Magnetization steps of spins 1/2 on an 11-site fragment of the body-centred cubic lattice

All 11 sites have spin s = 1/2. H = Σ J Sᵢ·Sⱼ over 14 bonds:
J = 1 on 1–5, 2–6, 3–7, 3–8, 4–8, 4–9, 5–7, 5–8, 6–8, 6–9, 7–10, 8–10, 8–11, 9–11
Bound the lowest energy E(S) of each total spin. With M the total Sᶻ, which M are provably the ground state's in H − hM?

Bounds on E(S) are rounded outwards (lower ones down, upper ones up), and the largest ε is rounded up. Gaps, steps and percentages come from the printed numbers.

The polarized state has E(11/2) = 14×0.25 = 3.5. A magnon Σ uᵢS⁻ᵢ lowers this by ε if εuᵢ = Σⱼ J sⱼ(uᵢ − uⱼ). Here Σⱼ J sⱼ is 0.5 on {1,2}, 1 on {3,4,10,11}, 1.5 on {5,6,7,9} and 3 on {8}, which leads to ε(ε − 1/2)(ε − 1)²(ε − 3/2)²(ε² − (5/2)ε + 1/2)(ε³ − 6ε² + (37/4)ε − 11/4) = 0. The largest ε is the top root of ε³ − 6ε² + (37/4)ε − 11/4, just under 3.7021. Magnons are bosons whose hard cores and SᶻSᶻ repulsion (J > 0) only raise the energy, so E(11/2 − k) ≥ 3.5 − 3.7021k, and ε is the saturation field.

For S = 5/2, split H − 1.5M into solvable pieces, whose minima add up to a lower bound. S(A) sums the spins on the sites A, and a ⊗ b → c gives the sizes of two spins and of their sum. M′ is a piece's own M:
  0.75 S₁·S₅ − 0.75M′ is least at 1/2 ⊗ 1/2 → 0: 0.75×(−0.75) − 0.75×0 = −0.5625; likewise S₂·S₆
  0.25 S₅·S₇ is least at 1/2 ⊗ 1/2 → 0: 0.25×(−0.75) = −0.1875; likewise S₆·S₉
  0.25 S₅·S(1,7) is least at 1/2 ⊗ 1 → 1/2: 0.25×(−1) = −0.25; likewise S₆·S(2,9)
  0.5 S₇·S(3,10) − 0.75M′ is least at 1/2 ⊗ 1 → 1/2: 0.5×(−1) − 0.75×(1/2) = −0.875; likewise S₉·S(4,11)
  0.5 S₈·S(3,4,5,6,10,11) is least at 1/2 ⊗ 3 → 5/2: 0.5×(−2) = −1
  0.5 S(7,8)·S(3,5,10) − 0.75M′ is least at 1 ⊗ 3/2 → 1/2: 0.5×(−2.5) − 0.75×(1/2) = −1.625; likewise S(8,9)·S(4,6,11)
Bonds in several pieces get their full J: 0.75 + 0.25 = 1 on 1–5; 2×0.5 = 1 on 3–7, 3–8, 5–8; 0.5 + 2×0.25 = 1 on 5–7 (and bonds equivalent by symmetry). The pieces' fields total 0.75 on 1, 2; 2×0.75 = 1.5 on 3…11. The field missing on single spins costs at most 2×0.75×(1/2) = 0.75. The sum is −2×0.5625 − 2×0.1875 − 2×0.25 − 2×0.875 − 1 − 2×1.625 − 0.75 = −8.75, so at M = S, E(S) ≥ −8.75 + 1.5S.

A moment bound minimizes ⟨H⟩ requiring only ⟨O†O⟩ ≥ 0 for spin polynomials O of a given degree (at degree 3, scalars and vectors on connected sites), and that S² acts as S(S+1) in the moments used. From degree 2 it also uses two facts about a sector's lowest state: ⟨[H, Sᵢ·Sⱼ×Sₖ]⟩ = 0, and ⟨[O, [H, O]]⟩ ≥ 0 for O = Σ c Sᵢ·Sⱼ. At S = 5/2 the sizes are 21 (<0.1 s), 277 (0.2 s) and 545 (0.6 s) moments. Certified bounds on E(S), with the pieces retuned for each S:
S | multiplets | magnons ≥ | pieces ≥ | degree 1 ≥ | degree 2 ≥ | degree 3 ≥ | trial ≤
9/2 | 10 | −0.203 | −0.267 | −6.901 | −0.203 | −0.203 | −0.202
7/2 | 44 | −3.905 | −3.000 | −8.490 | −2.348 | −2.322 | −2.320
5/2 | 110 | −7.607 | −4.989 | −9.523 | −4.141 | −4.122 | −4.118
3/2 | 165 | −11.309 | −5.591 | −10.157 | −4.919 | −4.879 | −4.869
1/2 | 132 | −15.011 | −6.000 | −10.501 | −5.411 | −5.407 | −5.405

Relative to the spectrum's width, about 3.5 + 5.405 = 8.905, the worst gaps to the trial energies are 108% for magnons (at S = 1/2), 9.8% for pieces (at S = 5/2), 75% for degree 1 (at S = 9/2), 0.56% for degree 2 (at S = 3/2) and 0.11% for degree 3 (at S = 3/2).

M = S is lowest wherever its trial energy − hS is below the lower bound − hS′ of every other spin S′. That proves these steps below saturation:
  M = 1/2 between h = 0 and −4.879 + 5.405 = 0.526
  M = 3/2 between h = −4.869 + 5.407 = 0.538 and −4.122 + 4.869 = 0.747
  M = 5/2 between h = −4.118 + 4.879 = 0.761 and −2.322 + 4.118 = 1.796
  M = 7/2 between h = −2.32 + 4.122 = 1.802 and −0.203 + 2.32 = 2.117
  M = 9/2 between h = −0.202 + 2.322 = 2.12 and 3.5 + 0.202 = 3.702
The widest of these, at 9/11 of the full M, spans 43% of the saturation field. The graph is bipartite, so Lieb–Mattis gives S = 1/2 at h = 0 without any numerics.